Casimir inequalities for a spin-½ Heisenberg strip with three sites, one heptagon and one octagon per cell

Each cell n ∈ ℤ has spins aₙ, bₙ and cₙ of length ½ (ħ = 1), and

H = Σₙ [aₙ·aₙ₊₁ + aₙ·bₙ₊₁ + cₙ·aₙ₊₂ + bₙ·cₙ₊₁].

Bound the ground-state energy per cell, e, in exact rationals by adding angular momenta.

Bounds and percentage ranges are rounded outwards (lower ends down, upper ends up), but a fraction's decimal after ≈ is rounded to the nearest. The gap and percentages come from the printed bounds.

Averaged over n, let x = ⟨aₙ·aₙ₊₁⟩, y = ⟨aₙ·bₙ₊₁ + cₙ·aₙ₊₂⟩/2 and z = ⟨bₙ·cₙ₊₁⟩, so that e = x + 2y + z. A block here is two groups of spins, with one coupling inside each and one between them. The pairs in a group of total length A add up to [A(A + 1) − Σs(s + 1)]/2, and groups of lengths A ≥ B have a scalar product in [−B(A + 1), AB]. A block's lowest level, averaged over its images under the lattice's symmetries, is a linear inequality on the means, and a linear program combines these.

Single bonds give x ≥ −3/4, y ≥ −3/4 and z ≥ −3/4, so e ≥ −3/4 − 3/2 − 3/4 = −3.

Blocks of three spins:
- a₂·(a₁ + a₃) ≥ −½×(1 + 1), so x ≥ −1/2 (the last optimum had −3/4).
- a₃·(c₁ + b₄) ≥ −½×(1 + 1), so y ≥ −1/2 (was −3/4).
- b₂·(a₁ + c₃) ≥ −½×(1 + 1), so y + z ≥ −1 (was −3/2).
Then e = x + y + (y + z) ≥ −1/2 − 1/2 − 1 = −2. An optimal point is x = −1/2, y = −1/2, z = −1/2.

Blocks of four spins:
- a₂·(a₁ + a₃ + b₃) ≥ −½×(3/2 + 1), so 2x + y ≥ −5/4 (was −3/2).
- a₃·(c₁ + a₂ + b₄) ≥ −½×(3/2 + 1), so x + 2y ≥ −5/4 (was −3/2).
Then e = (1/3)(2x + y) + (1/3)(x + 2y) + (y + z) ≥ −5/12 − 5/12 − 1 = −11/6 ≈ −1.8333. An optimal point is x = −5/12, y = −5/12, z = −7/12.

Blocks of five spins:
- a₃·(c₁ + a₂ + a₄ + b₄) ≥ −½×(2 + 1), so x + y ≥ −3/4 (was −5/6).
Then e = (x + y) + (y + z) ≥ −3/4 − 1 = −7/4 = −1.75. An optimal point is x = −1/2, y = −1/4, z = −3/4. Such blocks of six gain nothing in x, y and z alone.

All two-group blocks of up to six among nine consecutive spins (ordered a₁, b₁, c₁, a₂, …), with 16 unknowns, give e ≥ −1.7073 from 15 inequalities, a separate certificate that is not printed.

From above, take products of blocks in which two groups at full length are coupled to their least total spin. The projection theorem gives the moments, and a bond between blocks has their product. Periods of 1, 2 and 3 cells were searched.
- Single spins, repeated every three cells: point a₁, b₁, c₁, b₃, c₃ up and a₂, b₂, c₂, a₃ down. Then x = (−2×1/4 + 1/4)/3 = −1/12, y = −1/4 and z = (−2×1/4 + 1/4)/3 = −1/12, so e ≤ −2/3 ≈ −0.6667.
- Pairs, repeated every two cells: couple a₁ with a₂ to a singlet, so that ⟨a₁·a₂⟩ = −3/4; likewise b₁ with c₂; likewise b₂ with c₃. Then x = (−3/4 + 0)/2 = −3/8, y = 0 and z = −3/4, so e ≤ −9/8 = −1.125.
- Up to five spins: nothing lower was found.

Numerically, locally translation-invariant density matrices on 11 spins certify e ≥ −1.612 (1 s for the best cluster tried), and a matrix-product state of bond dimension 32 certifies e ≤ −1.434 (2 s). The gap between the rational bounds −1.7073 (from all two-group blocks) and −9/8 is 0.582, about 41% of |e| ≈ 1.434. By the numerical bounds, the rational lower bound's own error is 16 to 47% of that gap.

The matrix-product state has x = −0.259, y = −0.322 and z = −0.531 (uncertified). Its excess over −7/4, which includes its own error, is the sum of each inequality's slack times its multiplier:

inequality | slack | multiplier | product
x + y ≥ −3/4 | 0.169 | 1 | 0.169
y + z ≥ −1 | 0.147 | 1 | 0.147

These products, from the rounded means, add up to 0.316.

With coupling J on the z bonds, e = x + 2y + Jz. Leaving out the uncoupled pairs, the inequalities above give:

J | optimal x, y, z | e ≥
0 to 1 | −1/4, −1/2, −1/2 | −5/4 − (1/2)J
1 to 4 | −1/2, −1/4, −3/4 | −1 − (3/4)J